8 + 6 unequal charges on the sphere S² with the logarithmic repulsion −ln r

14 classical particles lie on the unit sphere in ℝ³: 8 of kind A with charge q = 1 and 6 of kind B with charge q = 3. A pair at chord distance r has the energy qq′ times −ln r. Enclose the lowest total energy E₀.

Bounds are rounded outwards (lower ones down, upper ones up). Unless stated otherwise, gaps come from the printed bounds, and shares of the gap are rounded so that they add up.

With t = x·y = 1 − r²/2, two unit charges have f(t) = −½ ln(2 − 2t). The zonal polynomials of S² are P₁ = t, P₂ = (3t² − 1)/2, P₃ = (5t³ − 3t)/2, P₄ = (35t⁴ − 30t² + 3)/8, … By the addition theorem, Σ_ij z_i z_j P_k(t_ij) ≥ 0 for any weights z.

First take z = q. Then any h = Σ c_k P_k ≤ f with c₁, c₂, … ≥ 0 gives E₀ ≥ [676c₀ − 62h(1)]/2, as Σq = 26 and Σq² = 62. That is the Delsarte–Yudin problem for M = 338/31 ≈ 10.903 equal particles. If their low multipoles vanished, a particle's partners would have Σ t^j = M⟨t^j⟩ − 1, with the uniform average ⟨t^j⟩, that is −1, 2.6344, −1, 1.1806, −1, … The best h of degree m touches f at the nodes t of their Gauss or Radau rule, with weights w, and proves 31 Σ w f. The table uses the unrounded t and w.
m | t (w) | f(t) | lower bound
1 | −0.101 (9.9) | −0.3947 | −121.2
2 | −1 (2.38), 0.184 (7.52) | −0.6931, −0.2452 | −108.34
3 | −0.653 (4.52), 0.363 (5.38) | −0.5977, −0.1212 | −104.04
4 | −1 (0.79), −0.494 (4.33), 0.405 (4.78) | −0.6931, −0.5474, −0.08722 | −103.47

A single h touches f at the same t for all pairs, whatever their charges. Instead give pairs of the kinds a and b their own h_ab = c_ab + Σ G_k[a, b] P_k ≤ f. If the matrices G_k are positive semidefinite, each multipole term T_k = ½ Σ_ij q_i q_j G_k[a_i, a_j] P_k(t_ij) is nonnegative, and E is a constant plus Σ_pairs qq′(f − h_ab) + Σ T_k. A certificate of degree 4, checked in interval arithmetic, is
h_AA = −0.23005 + 0.6693 P₁ + 0.2948 P₂ + 0.1472 P₃ + 0.0586 P₄
h_AB = −0.23842 + 0.6274 P₁ + 0.2398 P₂ + 0.0895 P₃ + 0.0223 P₄
h_BB = −0.25326 + 0.5882 P₁ + 0.1951 P₂ + 0.0555 P₃ + 0.0085 P₄
The G_k pass an exact positivity test, with determinants 5.2×10⁻⁵, 1.1×10⁻⁵, 0.00016, 8.1×10⁻⁷. The constant is qq′c_ab for each pair, less ½q² Σ_k G_k[a, a] for each particle:
E₀ ≥ 28 × (−0.23005) + 144 × (−0.23842) + 135 × (−0.25326) − 4 × 1.1699 − 27 × 0.8473 = −102.52068.

Semidefinite programs give the best certificates. The middle columns are the dual optimum's nearest shell with at least 0.05 partners, as t (partners), and are uncertified.
degree | A around A | A around B | B around B | lower bound | seconds
1 | 0.018 (7) | −0.068 (8) | −0.161 (5) | −121.0 | 0.05
2 | 0.355 (6.1) | 0.23 (5.63) | 0.087 (4.03) | −107.95 | 0.06
4 | 0.693 (3.3) | 0.464 (3.43) | 0.223 (3.12) | −102.511 | 0.1
5 | 0.731 (2.6) | 0.478 (3.5) | 0.213 (3.1) | −102.320 | 0.2
6 | 0.738 (1.95) | 0.498 (3.74) | 0.22 (2.73) | −102.205 | 0.2
10 | 0.735 (1.9) | 0.512 (3.51) | 0.247 (2.48) | −102.1156 | 0.3
18 | 0.735 (1.78) | 0.513 (3.62) | 0.248 (2.39) | −102.1146 | 0.5

The best of 800 numerical descents (point group C2) has its nearest pairs in these ranges (up to four in a row).
pairs | t (partners) | energy of all such pairs
A around A | 0.79 to 0.71 (2.25), 0.64 (0.5), 0.27 to 0.24 (1.5), 0.02 to −0.01 (0.75) | −3.2355
A around B | 0.55 to 0.44 (2.67), 0.07 (0.33), −0.09 to −0.12 (1), −0.18 (0.33) | −49.9228
B around B | 0.31 to 0.2 (3), −0.44 (0.67), −0.78 to −0.84 (1.33) | −48.8941
So −102.1146 ≤ E₀ ≤ −102.0524. Relative to the correlation energy (the 42.76 saved over random positions), the gap is 3.3% with a single h of degree 4, and with matrices 44% at degree 1, 14% at 2, 1.1% at 4, 0.63% at 5, 0.36% at 6, 0.15% at 10 and 0.15% at 18.

From unrounded values, the last gap comes from T₈ (24%), f − h on AB pairs (16%), f − h on AA pairs (14%), T₅ (14%) and other terms, each no larger (32% in all). In the degree-18 certificate, the top eigenvectors of G₁, G₂, …, times the charges, weight a B 2.76, 2.3, 1.65, 0.87, 0.02, −0.85 times as much as an A, against the charge ratio 3.